Spin-3/2 Ising model on the stuffed honeycomb lattice, with J₁, J₁′, J₂ and D

The infinite stuffed honeycomb lattice consists of the integer points (x, y), of type A where x − y is divisible by 3 and B elsewhere, with metric R² = x² + xy + y². Each site has a doubled spin S = ±1 or ±3, and H = Σ J SᵢSⱼ + Σ D Sᵢ², counting each pair once, with couplings labelled by symmetry class.

class | R² | example | pairs per site
1 | 1 | (0,0) to (1,0), A–B | 2
1′ | 1 | (1,0) to (0,1), B–B | 1
2 | 3 | (2,0) to (0,1), B–B | 2

Bound the ground-state energy per site, E₀, for (J₁, J₁′, J₂, D) = (8, 9, −3, 5), (4, 3, 1, 3), (10, −5, 8, 17) and (3, 3, 3, 7).

With spatial averages Q = ⟨S²⟩ and C = ⟨SᵢSⱼ⟩, the energy per site is E = 2J₁C₁ + J₁′C₁′ + 2J₂C₂ + (1/3)DQ_A + (2/3)DQ_B. An inequality that holds in every state of a small cluster can be averaged over all the cluster's symmetry images. That makes it a linear constraint on these moments in any configuration, periodic or not. Below, a, b, c, … are the values on a cluster's sites, in order, and brackets give the classes of their pairs. Each step adds a constraint that the last optimum violates, and minimizes E again. The steps were picked from a wider search, with the final certificate known.

For (8, 9, −3, 5), E = (5/3)Q_A + (10/3)Q_B + 16C₁ + 9C₁′ − 6C₂. Term by term, E ≥ −274 at the moments (Q_A, Q_B, C₁, C₁′, C₂) = (1, 1, −9, −9, 9).
On the pair a (0,0), b (1,0) [types AB; in class 1], L₁ = ⟨(a+b)²⟩ = Q_A + Q_B + 2C₁ ≥ 0. It was −16 at the last optimum; now linear programming gives E ≥ −234 at (9, 9, −9, −9, 9).
On the equilateral triangle a (0,0), b (1,0), c (0,1) [types ABB; ab, ac in class 1; bc in 1′], ⟨(a+b+c)²⟩ = Q_A + 2Q_B + 4C₁ + 2C₁′ ≥ 1, as the sum is odd, so L₂ = −1 + Q_A + 2Q_B + 4C₁ + 2C₁′ ≥ 0. It was −28; now E ≥ −122 at (9, 9, −2, −9, 9).
On the sites of L₂, (a+2b+2c)² ≥ 1 gives L₃ = −1 + Q_A + 8Q_B + 8C₁ + 8C₁′ ≥ 0. It was −8; now E ≥ −120 at (9, 9, −3, −7, 9).
On the sites of L₂, ab + ac + bc ≥ −9 in all 4³ states, so L₄ = 9 + 2C₁ + C₁′ ≥ 0. It was −4; now E ≥ −310/3 at (1, 9, 0, −9, 9).
The certificate is E + 310/3 = (2/3)L₂ + (1/4)L₃ + (17/3)L₄ + (3/4)(−1 + Q_A) + 6(9 − C₂), in which no term is negative. From above, a search of periodic cells suggests S = −3 where x − y ≡ 2 mod 3; S = +3 for 1; otherwise S = −1 (3-site cell). Per cell SᵢSⱼ sums to 0 over 6, −27 over 3 and 54 over 6 pairs, which matches the optimum, so E₀ = −310/3.
Relative to the ordering energy (a uniformly random configuration’s energy minus this one’s), 25 + 310/3 = 385/3, the gap went 133%, 102%, 15%, 13%, 0, and dropping one constraint reopens it to 3.5% (L₂) or 13% (L₄). Dropping just L₃ costs nothing. In this structure (0,0) and its periodic copies can each change at no cost, and no two share a term, so the residual entropy is at least (1/3) ln 2 per site.

For (4, 3, 1, 3), E = Q_A + 2Q_B + 8C₁ + 3C₁′ + 2C₂. With L₁ to L₄, E ≥ −40 at (9, 5, −7, 5, −9).
On (−1,0), (0,0), (0,1) [types BAB; ab, bc in 1; ac in 2], (a+b+c)² ≥ 1 gives L₅ = −1 + Q_A + 2Q_B + 4C₁ + 2C₂ ≥ 0. It was −28; now E ≥ −26 at (1, 9, 0, −9, −9).
On (2,0), (0,1), (1,2) [types BBB; all pairs in class 2], (a+b+c)² ≥ 1 gives L₆ = −1 + 3Q_B + 6C₂ ≥ 0. It was −28; now E ≥ −64/3 at (1, 9, −7/3, −13/3, −13/3).
On the sites of L₅, 3a² + 8b² + 3c² + 10ab + 6ac + 10bc ≥ 0 in all 4³ states, so L₇ = 4Q_A + 3Q_B + 10C₁ + 3C₂ ≥ 0. It was −16/3; now E ≥ −62/3 at (11/3, 23/3, −8/3, −11/3, −11/3).
On the rhombus a (0,0), b (1,0), c (−1,1), d (0,1) [types ABBB; ab, ac, ad in 1; bd, cd in 1′; bc in 2], ⟨(3a+2b+2c+2d)²⟩ = 9Q_A + 12Q_B + 36C₁ + 16C₁′ + 8C₂ ≥ 1, so L₈ = −1 + 9Q_A + 12Q_B + 36C₁ + 16C₁′ + 8C₂ ≥ 0. It was −60; now E ≥ −16 at (9, 9, −5, 1, −3).
On the sites of L₅, ab + ac + bc ≥ −9 in all 4³ states, so L₉ = 9 + 2C₁ + C₂ ≥ 0. It was −4; now E ≥ −40/3 at (9, 109/21, −43/7, 23/7, 23/7).
The certificate is E + 40/3 = (1/3)L₄ + (1/6)L₈ + (2/3)L₉ + (1/2)(9 − Q_A). Take S = −3 where x + y ≡ 0 mod 2; otherwise S = +3 (6-site cell). Per cell SᵢSⱼ sums to −36 over 12, −18 over 6 and −36 over 12 pairs, and the moments are (9, 9, −3, −3, −3), so −40/3 ≤ E₀ ≤ −12. The gap, (1/6)·8 = 4/3, comes from L₈ = 8. The search did not close it.
Relative to the ordering energy, 15 + 12 = 27, the gap went 104%, 52%, 35%, 32%, 15%, 4.9%, and dropping one constraint widens it to 9.9% (L₄), 32% (L₈) or 15% (L₉). The simpler choice of S = −3 where x − y ≡ 2 mod 3; S = +3 for 0; otherwise S = −1 (3-site cell) has moments (9, 5, −6, 3, 5), so the certificate's nonzero terms are L₈ = 12 and L₉ = 2, and it lies (1/6)·12 + (2/3)·2 = 10/3 above the lower bound.

For (10, −5, 8, 17), E = (17/3)Q_A + (34/3)Q_B + 20C₁ − 5C₁′ + 16C₂. With L₁ to L₉, E ≥ −148/3 at (11/3, 23/3, −8/3, 9, −11/3).
On (1,0), (0,1) [types BB; in class 1′], ⟨(a−b)²⟩ = 2Q_B − 2C₁′, so L₁₀ = Q_B − C₁′ ≥ 0. It was −4/3; now E ≥ −412/9 at (7/3, 9, −7/3, 9, −13/3).
On (1,0), (2,0), (0,1) [types BBB; ab, ac in 1′; bc in 2], (b+c−a)² ≥ 1 gives L₁₁ = −1 + 3Q_B − 4C₁′ + 2C₂ ≥ 0. It was −56/3; now E ≥ −68/3 at (11/3, 23/3, −8/3, 11/3, −11/3).
On the centred triangle a (1,−1), b (−1,0), c (0,0), d (0,1) [types BBAB; ac, bc, cd in 1; ab, ad, bd in 2], ⟨(a+b+2c+d)²⟩ = 4Q_A + 3Q_B + 12C₁ + 6C₂ ≥ 1, so L₁₂ = −1 + 4Q_A + 3Q_B + 12C₁ + 6C₂ ≥ 0. It was −52/3; now E ≥ −22/9 at (9, 11/3, −3, 5/3, −5/3).
On the sites of L₁₂, L₁₃ = ⟨(a+b+c+d)²⟩ = Q_A + 3Q_B + 6C₁ + 6C₂ ≥ 0. It was −8; now E ≥ 10/3 at (1, 1, −1/3, 1/3, −1/3).
The certificate is E − 10/3 = (5/4)L₁₁ + (13/12)L₁₂ + (7/6)L₁₃ + (1/6)(−1 + Q_A) + (5/6)(−1 + Q_B). Take S = −1 where 4x − y ≡ 0, 1, 2, 3, 5, 10 mod 12; otherwise S = +1 (12-site cell). Per cell SᵢSⱼ sums to −8 over 24, 4 over 12 and −8 over 24 pairs, which matches the optimum, so E₀ = 10/3.
Relative to the ordering energy, 85 − 10/3 = 245/3, the gap went 64%, 60%, 32%, 7.1%, 0, and dropping one constraint reopens it to 20% (L₁₁), 8.5% (L₁₂) or 7.1% (L₁₃). For general couplings the multipliers are −J₁′/4 on L₁₁, (4J₁ − J₁′ − 4J₂)/12 on L₁₂, (J₁′ + 4J₂ − 2J₁)/6 on L₁₃, (J₁′ + 4J₂ + 2D − 6J₁)/6 on (−1 + Q_A) and (3J₁′ − 6J₂ + 4D)/6 on (−1 + Q_B). Varying D alone, the proof holds for D ≥ 33/2.

For (3, 3, 3, 7), E = (7/3)Q_A + (14/3)Q_B + 6C₁ + 3C₁′ + 6C₂. With L₁ to L₁₃, E ≥ 65/63 at (1, 142/21, 47/21, −9, −45/14).
On the sites of L₁₀, ⟨(a+b)²⟩ = 2Q_B + 2C₁′, so L₁₄ = Q_B + C₁′ ≥ 0. It was −47/21; now E ≥ 16/9 at (1, 7/6, 0, −7/6, −5/12).
On the centred triangle a (1,−1), b (1,0), c (2,0), d (0,1) [types BBBB; ab, bc, bd in 1′; ac, ad, cd in 2], ⟨(a+b+c+d)²⟩ = 4Q_B + 6C₁′ + 6C₂, so L₁₅ = 2Q_B + 3C₁′ + 3C₂ ≥ 0. It was −29/12; now E ≥ 2 at (1, 1, −1/3, −1/3, −1/3).
The certificate is E − 2 = (1/2)L₂ + (2/3)L₁₃ + (2/3)L₁₅ + (7/6)(−1 + Q_A) + (1/3)(−1 + Q_B). Take S = −1 where x + y ≡ 0 mod 2; otherwise S = +1 (6-site cell). Per cell SᵢSⱼ sums to −4 over 12, −2 over 6 and −4 over 12 pairs, which matches the optimum, so E₀ = 2.
Relative to the ordering energy, 35 − 2 = 33, the gap went 2.9%, 0.67%, 0, and dropping one constraint reopens it to 0.67% (L₁₅). Dropping just L₂ or L₁₃ costs nothing. As C₁′ = −1/3 + (1/6)L₂ − (1/9)L₁₃ + (2/9)L₁₅ − (1/18)(−1 + Q_A) − (4/9)(−1 + Q_B), any configuration within ε of E₀ has −1/3 − (4/3)ε ≤ C₁′ ≤ −1/3 + (1/3)ε.

The searches whose results were kept took 0.4 s.